The transverse-field Ising model on a polyhedron of 20 triangles and 2 quadrilaterals, at Γ = 1.5

With Pauli matrices on 14 sites, H = C − Γ Σ Xᵢ and C = Σ J ZᵢZⱼ over 34 bonds:
J = 2 on 1–2, 1–6, 2–3, 3–10, 4–10, 5–6, 5–10, 9–13, 12–13
J = 1 on 1–7, 2–4, 3–4, 3–9, 4–5, 4–6, 5–12, 7–13, 8–13, 9–11, 11–12, 11–13, 13–14
J = −1 on 1–4, 2–7, 2–8, 6–7, 6–14, 7–8, 7–14, 8–9, 9–10, 10–11, 10–12, 12–14
Bound the lowest energy E₀.

Bounds are rounded outwards (lower ones down, upper ones up), and the values g(b) are rounded down before they are summed. Errors come from the printed bounds.

C is least, −35, in 4 configurations, such as {1,3,4,5,13} down, which frustrates 3–4, 4–5, 9–11, 11–12. So −35 − 14×1.5 = −56 ≤ E₀ ≤ −35. Give each site half of its bonds' energy, of size at most ½Σ|J|. Xᵢ anticommutes with that, so E₀ ≥ −3×√(1.5² + 2²) − 6×√(1.5² + 3²) − 3×√(1.5² + 3.5²) − √(1.5² + 4²) − √(1.5² + 4.5²) ≥ −48.064. That ignores frustration. Sharing out only 0.7C, and bounding the rest by C's minimum, E₀ ≥ −0.3×35 − 3×√(1.5² + 1.4²) − 6×√(1.5² + 2.1²) − 3×√(1.5² + 2.45²) − √(1.5² + 2.8²) − √(1.5² + 3.15²) ≥ −47.424.

No off-diagonal element is positive, so E₀ ≥ min Hψ/ψ over configurations, for any ψ > 0 (Barta). Take ψ = r^(C/2) with r = 0.784. If flipping site i raises C by 2bᵢ, then Hψ/ψ = Σ g(bᵢ) with g(b) = −b/2 − 1.5×0.784ᵇ, which is at least −4.668 at b = 9, −4.215 at 8, −3.774 at 7, −3.349 at 6, −2.945 at 5, −2.567 at 4, −2.223 at 3, −1.922 at 2, −1.676 at 1, −1.5 at 0, −1.414 at −1, −1.441 at −2, −1.613 at −3, −1.971 at −4, −2.565 at −5, −3.46 at −6, −4.74 at −7, −6.51 at −8, −8.905 at −9. The worst configuration at 8 of the 28 values of C:
C | configurations | down spins of the worst | Hψ/ψ
−35 | 4 | {1,3,4,5,13} | g(9) + g(8) + 2g(7) + 2g(6) + 6g(4) + g(3) + g(0) ≥ −42.254
−29 | 4 | {1,3,5,13} | g(8) + 3g(6) + 3g(5) + 5g(4) + g(0) + g(−3) ≥ −39.045
−27 | 20 | {2,6…12} | g(9) + g(7) + 2g(6) + g(5) + 5g(4) + g(3) + g(2) + g(0) + g(−4) ≥ −38.536
−17 | 116 | {1,3,4,5,10,13} | g(8) + 2g(7) + 2g(6) + 2g(4) + 2g(2) + 2g(0) + g(−1) + g(−2) + g(−9) ≥ −42.199
−11 | 612 | {1,3,4} | g(7) + g(6) + 2g(5) + 2g(4) + g(3) + 2g(2) + g(0) + 2g(−2) + g(−4) + g(−8) ≥ −37.077
−1 | 1858 | {1,3,4,5,10} | 2g(7) + g(6) + g(4) + 2g(2) + 2g(0) + g(−1) + 2g(−2) + g(−4) + g(−8) + g(−9) ≥ −41.99
7 | 1054 | {1…6,10,11,13} | g(6) + 2g(4) + 4g(2) + g(−2) + 2g(−4) + g(−5) + 3g(−7) ≥ −38.339
27 | 12 | {1…6,10} | 3g(0) + 3g(−2) + 3g(−4) + g(−5) + 2g(−7) + g(−8) + g(−9) ≥ −42.196
The other 20 values of C give at least −41.599, so Barta's bound is E₀ ≥ −42.254.

The eigenvector certifies −39.45487 ≤ E₀ ≤ −39.45486. It has mean X ≈ 0.35, and weight ≈ 0.72 on the 4 minima of C. Optimized Barta and Rayleigh bounds, with sizes counted after symmetry, and errors from that upper end relative to the 4.45486 that it gains below −35:
  log ψ ∝ C (1 parameter): −42.245 (63%) and −38.858 (13%)
  a weight per bond (20 parameters, 0.1 s): −40.219 (17%) and −39.034 (9.4%)
  + ZᵢZⱼ at distance 2 (48 parameters, 0.6 s): −39.771 (7.1%) and −39.351 (2.3%)
  + all ZᵢZⱼ (55 parameters, 0.5 s): −39.707 (5.7%) and −39.364 (2.0%)
  + any function of each bᵢ (96 parameters, 7 s): −39.482 (0.61%) and −39.444 (0.24%)
Minimizing ⟨H⟩ subject only to ⟨O†O⟩ ≥ 0 needs no enumeration. It gives −39.875 (9.4%; 175 moments) with O spanned by 1 and single Paulis and −39.875 (9.4%; 599 moments, 0.2 s) with bond ZZ too.

The two simple lower bounds at other fields, each retuned, with wC shared out among the sites and the rest bounded by C's minimum:
Γ | w | anticommutation ≥ | r | Barta ≥ | E₀ ≤
0.25 | 0.1 | −37.09 | 0.63 | −35.61 | −35.33
1 | 0.45 | −43.29 | 0.7433 | −39.00 | −37.31
3 | 1 | −60.52 | 0.86 | −55.94 | −49.88
10 | 1 | −146.76 | 0.9512 | −144.71 | −141.56